Proving the ground-state spin of a square-planar d⁷ complex as the hopping varies

The cluster has seven orbitals and 11 electrons, with model parameters in eV:
- ion A: orbitals xz, yz, xy, z² and x²−y² at ε = −20.8, with x²−y² raised by 1; U = 5, J = 0.8
- ligand L: orbitals z² and x²−y² at ε = 0; no interaction
Each atom has Σ εᵢnᵢ + U Σ nᵢ↑nᵢ↓, plus Kanamori's (U − 5J/2)nᵢnⱼ − 2J Sᵢ·Sⱼ + J(c†ᵢ↑c†ᵢ↓cⱼ↓cⱼ↑ + h.c.) for each pair of its orbitals. The hopping −t Σσ (c†ᵢσ cⱼσ + h.c.) has t = 1.2 for A(z²)–L(z²); t = 2.04 for A(x²−y²)–L(x²−y²). Ligand orbitals are named after the d orbitals whose symmetry they share.

Let H(λ) be this Hamiltonian with every hopping multiplied by λ. E(S) is the finite model's lowest energy with 11 electrons and total spin S. Which spin is lowest at each point of 0.8 ≤ λ ≤ 1.6?

Lower bounds are rounded down, intervals where the spin is proved are rounded inwards, and those that contain a crossing outwards. Percentages come from the printed intervals.

Values on a grid prove nothing in between, but each E is a minimum of functions linear in λ, and so is concave. It therefore lies above the chord through any two lower bounds, between their points, and below the straight line ⟨H(λ)⟩ of any one trial state, whose slope is that state's hopping energy per unit λ. The lower bounds below come from verified Cholesky factorizations (the numbers of multiplets are 112 for S = 1/2 and 35 for S = 3/2; 0.09 s in all), and the lines from the lowest state at each point, rounded upwards.

λ | E(1/2) ≥ | line above E(1/2) | E(3/2) ≥ | line above E(3/2)
0.8 | −79.1095 | −76.1274 − 3.7275λ | −79.6453 | −78.1464 − 1.8734λ
1.089 | −80.2396 | −75.8068 − 4.0704λ | −80.2389 | −77.8292 − 2.2127λ
1.1 | −80.2844 | −75.7952 − 4.081λ | −80.2633 | −77.8177 − 2.2232λ
1.6 | −82.4248 | −75.3097 − 4.4468λ | −81.4716 | −77.3528 − 2.5742λ

The lines above E(1/2) from λ = 1.1 and 1.6 meet at λ ≈ 1.32723, at a height of −81.2116. The rival chord, under E(3/2), is at −80.8124 there and clears both ends too, so S = 1/2 on that whole interval. Between λ = 0.8 and 1.089, the chord under E(1/2) minus the line −78.1464 − 1.8734λ above E(3/2) goes from 0.53562 to −0.0530674, which gives S = 3/2 from 0.8 up to 1.062. The points were chosen one at a time, each near the middle of a long stretch that was still open. Using every interval's chords and the lines from its two ends, they decide this much:

point added | proved | share of the range left open
0.8 and 1.6 | S = 3/2 on (0.8, 1.035); S = 1/2 on (1.16, 1.6) | 16%
1.1 | S = 3/2 on (0.8, 1.0874); S = 1/2 on (1.0897, 1.6) | 0.29%
1.089 | S = 3/2 on (0.8, 1.08854); S = 1/2 on (1.08872, 1.6) | 0.023%

The quartet and the doublet cross somewhere in 1.08854 ≤ λ ≤ 1.08872. At λ = 1.089 their lines' slopes are −2.2127 and −4.0704, so raising λ favours the doublet.